The transverse-field Ising model on a ring of 3 diamonds, at Γ = 1.5

With Pauli matrices on 9 sites, H = C − Γ Σ Xᵢ and C = Σ J ZᵢZⱼ over 15 bonds:
J = 2 on 2–3, 5–6, 8–9
J = 1 on 1–8, 1–9, 2–4, 3–4, 5–7, 6–7
J = −1 on 1–2, 1–3, 4–5, 4–6, 7–8, 7–9
Bound the lowest energy E₀.

Bounds are rounded outwards (lower ones down, upper ones up), and the values g(b) are rounded down before they are summed. Errors come from the printed bounds.

C is least, −6, in 124 configurations, such as {1,2,5,8} down, which frustrates 1–3, 1–8, 3–4, 4–5, 6–7, 7–8. So −6 − 9×1.5 = −19.5 ≤ E₀ ≤ −13.5, the energy with every X = 1. Give each site half of its bonds' energy, of size at most ½Σ|J|. Xᵢ anticommutes with that, so E₀ ≥ −9×√(1.5² + 2²) ≥ −22.500. That ignores frustration. Sharing out only 0.25C, and bounding the rest by C's minimum, E₀ ≥ −0.75×6 − 9×√(1.5² + 0.5²) ≥ −18.731.

No off-diagonal element is positive, so E₀ ≥ min Hψ/ψ over configurations, for any ψ > 0 (Barta). Take ψ = r^(C/2) with r = 0.785. If flipping site i raises C by 2bᵢ, then Hψ/ψ = Σ g(bᵢ) with g(b) = −b/2 − 1.5×0.785ᵇ, which is at least −2.57 at b = 4, −1.925 at 2, −1.5 at 0, −1.435 at −2, −1.951 at −4. The worst configuration at each value of C:
C | configurations | down spins of the worst | Hψ/ψ
−6 | 124 | {1,2,5,8} | 2g(4) + 2g(2) + 5g(0) ≥ −16.49
−2 | 156 | {2,4,5} | 2g(4) + g(2) + 3g(0) + 3g(−2) ≥ −15.87
2 | 120 | {2,5,7} | g(4) + 2g(2) + 2g(0) + 2g(−2) + 2g(−4) ≥ −16.192
6 | 88 | {2,3,4,5} | g(4) + g(2) + g(0) + 3g(−2) + 3g(−4) ≥ −16.153
10 | 12 | {2,3,4,5,7} | 2g(2) + 2g(−2) + 5g(−4) ≥ −16.475
14 | 12 | {2,3,4} | g(0) + 2g(−2) + 6g(−4) ≥ −16.076
So Barta's bound is E₀ ≥ −16.49.

The eigenvector certifies −16.05446 ≤ E₀ ≤ −16.05445. It has mean X ≈ 0.88, and weight ≈ 0.65 on the 124 minima of C. Optimized Barta and Rayleigh bounds, with sizes counted after symmetry, and errors from that upper end relative to the 2.55445 that it gains below −13.5:
  log ψ ∝ C (1 parameter): −16.487 (17%) and −16.038 (0.64%)
  a weight per bond (3 parameters): −16.398 (13%) and −16.042 (0.49%)
  + ZᵢZⱼ at distance 2 (5 parameters): −16.200 (5.7%) and −16.0528 (0.065%)
  + all ZᵢZⱼ (6 parameters): −16.200 (5.7%) and −16.0528 (0.065%)
  + any function of each bᵢ (9 parameters): −16.077 (0.88%) and −16.0543 (<0.01%)
Minimizing ⟨H⟩ subject only to ⟨O†O⟩ ≥ 0 needs no enumeration. It gives −16.233 (7.0%; 20 moments) with O spanned by 1 and single Paulis, −16.233 (7.0%; 44 moments) with bond ZZ too and −16.0558 (0.053%; 237 moments, 0.3 s) with all bond strings.

The two simple lower bounds at other fields, each retuned, with wC shared out among the sites and the rest bounded by C's minimum:
Γ | w | anticommutation ≥ | r | Barta ≥ | E₀ ≤
0.25 | 0.05 | −8.13 | 0.54 | −7.44 | −7.23
1 | 0.2 | −14.50 | 0.729 | −12.63 | −12.19
3 | 0.55 | −31.46 | 0.868 | −28.93 | −28.57
10 | 1 | −91.79 | 0.9534 | −90.71 | −90.55